Consistent marginals for a spin-½ chain of period two with XXX, YYZ and YY terms

Each cell n ∈ ℤ has two spins ½, with Pauli matrices (Xₙ, Yₙ, Zₙ) and (X′ₙ, Y′ₙ, Z′ₙ), and

H = Σₙ [XₙX′ₙXₙ₊₁ − 0.5 YₙY′ₙZₙ₊₁ − Y′ₙYₙ₊₁].

Bound the ground-state energy per cell, e, by requiring a cluster's density matrix to look translation invariant.

Gaps and percentages come from the printed, rounded numbers, unless stated otherwise.

On the consecutive sites 1′, 2, 2′, 3, 3′, 4 (written 1′…4), sharing each term equally among its copies gives

K = (1/2) (X₂X′₂X₃ + X₃X′₃X₄) − (1/4) (Y₂Y′₂Z₃ + Y₃Y′₃Z₄) − (1/3) (Y′₁Y₂ + Y′₂Y₃ + Y′₃Y₄),

whose translates add up to H. The lowest of the 64 levels of K is −1.6001. So e ≥ −1.601 (bounds are verified and rounded outwards). Averaged over translations, the true state has the same reduced density matrix (marginal) on sites 1′…3 and on 2′…4, and minimizing ⟨K⟩ under that condition raises the bound to −1.478. To see what matters, each row below requires one more operator to have the same mean on all its copies in the cluster. Each was picked for its gain and simplicity, from up to 13 tried at that step.

operator | copies' means in the previous optimal density matrix | e ≥ | part of the full gain so far | lost if only this row is dropped (from unrounded values)
Y′ₙYₙ₊₁ | 0.60, 0.56, 0.96 | −1.550 | 41% | 99.7%
YₙY′ₙZₙ₊₁ | 0.23, 0.47 | −1.529 | 59% | under 0.1%
XₙX′ₙXₙ₊₁ | −0.68, −0.59 | −1.5 | 82% | 28%
Y′ₙY′ₙ₊₁Zₙ₊₂ | 0.22, 0.50 | −1.478 | 100% | 18%

The multipliers of these conditions add terms that cancel between translates. Rounded, they give the certificate

K′ = X₃X′₃X₄ − 0.26 Y₂Y′₂Z₃ − 0.24 Y₃Y′₃Z₄ + 0.02 Y′₁Y₂ − 1.02 Y′₂Y₃ − 0.16 Y′₁Y′₂Z₃ + 0.16 Y′₂Y′₃Z₄.

The lowest of the 64 levels of K′ is (9 − √6910)/50 ≈ −1.4825. So e ≥ −1.483. The last row's −1.478 uses the multipliers before rounding, in a separate certificate.

Matrix-product states of bond dimension χ give e ≤ −1.459 (χ = 2) and −1.464 (χ = 4 to 32). The best product state found has −1.101, so the correlation energy is about 0.363. The table's three lower bounds impose no condition, equal means for the terms of H, and equal marginals. The gap from the third to −1.464 is given relative to the correlation energy.

best cluster tried of each length | states | no condition | terms of H | marginals | gap | time
1, 1′, 2 | 8 | −2.062 | −2.062 | −2.062 | 165% | 0.01 s
1′…3 | 16 | −1.725 | −1.687 | −1.687 | 61% | 0.01 s
1…3 | 32 | −1.757 | −1.5 | −1.5 | 9.9% | 0.02 s
1′…4 | 64 | −1.601 | −1.5 | −1.478 | 3.9% | 0.04 s
1…4 | 128 | −1.662 | −1.487 | −1.477 | 3.6% | 0.3 s
1′…5 | 256 | −1.561 | −1.487 | −1.475 | 3.0% | 5 s

Hence −1.475 ≤ e ≤ −1.464. The lower bound comes from the marginals on sites 1′…5, by a separate certificate that is not printed. On sites 1′…5, operators outside H close 52% of the gap left at −1.487.

uncertified mean | optimum on 6 spins | on 8 | trial state
XₙX′ₙXₙ₊₁ | −0.659 | −0.654 | −0.656
YₙY′ₙZₙ₊₁ | 0.242 | 0.235 | 0.198
Y′ₙYₙ₊₁ | 0.697 | 0.704 | 0.710
Y′ₙY′ₙ₊₁Zₙ₊₂ | 0.226 | 0.229 | 0.182

With coefficient g on O = Y′ₙYₙ₊₁, equal marginals within sites 1…4 and freshly optimized trial states with χ ≤ 16 give:

g | e ≥ | e ≤ | product state | gap | ⟨O⟩ at the optimum | in the trial state
−0.25 | −1.0831 | −1.0731 | −1.0000 | 14% | 0.279 | 0.252
−0.5 | −1.178 | −1.163 | −1.000 | 9.2% | 0.467 | 0.462
−1 | −1.477 | −1.464 | −1.101 | 3.6% | 0.700 | 0.710
−1.5 | −1.8589 | −1.8518 | −1.5744 | 2.6% | 0.817 | 0.825
−2 | −2.2849 | −2.2805 | −2.0583 | 2.0% | 0.880 | 0.885